A one-dimensional mixture of four Bose gases with contact repulsion

Spinless particles fill an infinite line, with ħ = 1, total density 1 and pair potentials λc δ(x − x′). We bound the ground-state energy per particle, E, at λ = 0.02, 0.2, 1 and 5.

Species | Density | Mass | c with A | c with B | c with C | c with D
A (boson) | 0.2 | 1 | 3 | 2 | 0 | 3
B (boson) | 0.4 | 1 | 2 | 4 | 1 | 1
C (boson) | 0.1 | 4 | 0 | 1 | 6 | 2
D (boson) | 0.3 | 1 | 3 | 1 | 2 | 8

Bounds on E and e(γ) are rounded outwards (lower ones down, upper ones up). Gaps come from the printed numbers.

A Lieb–Liniger gas of density n, inverse mass μ and coupling g has the energy density μn³e(γ)/2, with γ = g/(μn). Here e rises from γ at weak coupling to π²/3, and is enclosed from its integral equation, at the unrounded γ. The lowest state of any symmetry is bosonic, so this is a lower bound for any set of species that share μ and g. Split H into such pieces, where the μ's of those that hold a species add to at most its 1/mass, and the g's of those that hold a pair to at most its λc. The pieces' energies add to a lower bound.

λ | Piece | n | μ | g | γ | e(γ) ≥ | Energy
0.02 | ABD | 0.9 | 0.27 | 0.02 | 0.0823 | 0.07272 | 0.007157
0.02 | AB | 0.6 | 0.39 | 0.02 | 0.0855 | 0.07533 | 0.003173
0.02 | AD | 0.5 | 0.19 | 0.02 | 0.211 | 0.1723 | 0.002046
0.02 | BC | 0.5 | 0.11 | 0.02 | 0.364 | 0.2790 | 0.001918
0.02 | CD | 0.4 | 0.14 | 0.04 | 0.714 | 0.4906 | 0.002198
0.02 | B | 0.4 | 0.23 | 0.02 | 0.217 | 0.1774 | 0.001306
0.02 | D | 0.3 | 0.4 | 0.08 | 0.667 | 0.4640 | 0.002506
So E ≥ 0.02030. Unused coupling: AD 0.02, CC 0.06.
0.2 | ABD | 0.9 | 0.33 | 0.2 | 0.673 | 0.4678 | 0.05627
0.2 | AB | 0.6 | 0.35 | 0.2 | 0.952 | 0.6156 | 0.02327
0.2 | AD | 0.5 | 0.23 | 0.2 | 1.74 | 0.9559 | 0.01374
0.2 | BC | 0.5 | 0.12 | 0.2 | 3.33 | 1.435 | 0.01076
0.2 | CD | 0.4 | 0.128 | 0.4 | 7.81 | 2.128 | 0.00872
0.2 | B | 0.4 | 0.2 | 0.2 | 2.50 | 1.211 | 0.00775
0.2 | C | 0.1 | 0.002 | 0.6 | 3000 | 3.285 | 3×10⁻⁶
0.2 | D | 0.3 | 0.312 | 0.8 | 8.55 | 2.196 | 0.00925
So E ≥ 0.1297. Unused coupling: AD 0.2.
1 | ABD | 0.9 | 0.48 | 1 | 2.31 | 1.154 | 0.2019
1 | AB | 0.6 | 0.27 | 1 | 6.17 | 1.941 | 0.0566
1 | AD | 0.5 | 0.25 | 1 | 8.00 | 2.146 | 0.0335
1 | BC | 0.5 | 0.14 | 1 | 14.3 | 2.543 | 0.0223
1 | CD | 0.4 | 0.11 | 2 | 45.5 | 3.018 | 0.0106
1 | B | 0.4 | 0.11 | 1 | 22.7 | 2.783 | 0.0098
1 | D | 0.3 | 0.16 | 4 | 83.3 | 3.137 | 0.0068
So E ≥ 0.341. Unused coupling: AD 1, CC 3.
5 | ABD | 0.9 | 0.88 | 5 | 6.31 | 1.959 | 0.6284
5 | AB | 0.6 | 0.116 | 5 | 71.8 | 3.114 | 0.0390
5 | CD | 0.4 | 0.116 | 10 | 216 | 3.229 | 0.0120
5 | A | 0.2 | 0.004 | 5 | 6250 | 3.287 | 0.0001
5 | B | 0.4 | 0.004 | 10 | 6250 | 3.287 | 0.0004
5 | C | 0.1 | 0.134 | 20 | 1490 | 3.281 | 0.0002
5 | D | 0.3 | 0.004 | 25 | 20800 | 3.288 | 0.0002
So E ≥ 0.680. Unused coupling: AD 10, BC 5.

From above, a group of species shares one Lieb–Liniger wavefunction, with μ averaged over its particles and g over its pairs. Groups that overlap are independent, and add the mean field λc n n′ for each two of their species. Separate domains divide the line; n is then the density inside one, and its energy is weighted by its share.

λ | Group | Domain (share) | n | μ | g | γ | e(γ) ≤ | Energy
0.02 | A | 1 (1) | 0.2 | 1 | 0.06 | 0.300 | 0.2361 | 0.000944
0.02 | B | 1 (1) | 0.4 | 1 | 0.08 | 0.200 | 0.1647 | 0.005270
0.02 | C | 1 (1) | 0.1 | 0.25 | 0.12 | 4.80 | 1.736 | 0.000217
0.02 | D | 1 (1) | 0.3 | 1 | 0.16 | 0.533 | 0.3863 | 0.005215
Mean field adds 0.011200, so E ≤ 0.02285.
0.2 | A | 1 (0.25) | 0.8 | 1 | 0.6 | 0.750 | 0.5103 | 0.03266
0.2 | C | 1 (0.25) | 0.4 | 0.25 | 1.2 | 12.0 | 2.435 | 0.00487
0.2 | B | 2 (0.75) | 8/15 | 1 | 0.8 | 1.50 | 0.8624 | 0.04906
0.2 | D | 2 (0.75) | 0.4 | 1 | 1.6 | 4.00 | 1.585 | 0.03804
Mean field adds 0.03200, so E ≤ 0.1567.
1 | A | 1 (0.25) | 0.8 | 1 | 3 | 3.75 | 1.532 | 0.0980
1 | C | 1 (0.25) | 0.4 | 0.25 | 6 | 60.0 | 3.082 | 0.0062
1 | B | 2 (0.75) | 8/15 | 1 | 4 | 7.50 | 2.097 | 0.1193
1 | D | 2 (0.75) | 0.4 | 1 | 8 | 20.0 | 2.725 | 0.0654
Mean field adds 0.1600, so E ≤ 0.449.
5 | A | 1 (0.22) | 10/11 | 1 | 15 | 16.5 | 2.62549 | 0.21698
5 | C | 1 (0.22) | 5/11 | 0.25 | 30 | 264 | 3.24060 | 0.00837
5 | BD | 2 (0.78) | 35/39 | 1 | 800/49 | 18.2 | 2.67713 | 0.75465
So E ≤ 0.980.

Method | λ = 0.02 | λ = 0.2 | λ = 1 | λ = 5
E ≥, pieces of one species (0.03 s per λ) | 0.01164 | 0.0639 | 0.123 | 0.153
E ≥, pieces of up to two species (0.08 s) | 0.01919 | 0.1197 | 0.290 | 0.462
E ≥, pieces of up to three species (0.1 s) | 0.02030 | 0.1297 | 0.341 | 0.680
E ≥, pieces of up to four species (0.1 s) | 0.02030 | 0.1297 | 0.341 | 0.680
E ≤, all independent | 0.02285 | 0.1760 | 0.684 | 2.954
E ≤, one group | 0.02400 | 0.1902 | 0.611 | 1.179
E ≤, all apart | 0.04266 | 0.2976 | 0.788 | 1.254
E ≤, best grouping | 0.02285 | 0.1567 | 0.449 | 0.980
best gap/upper bound | 11% | 17% | 24% | 31%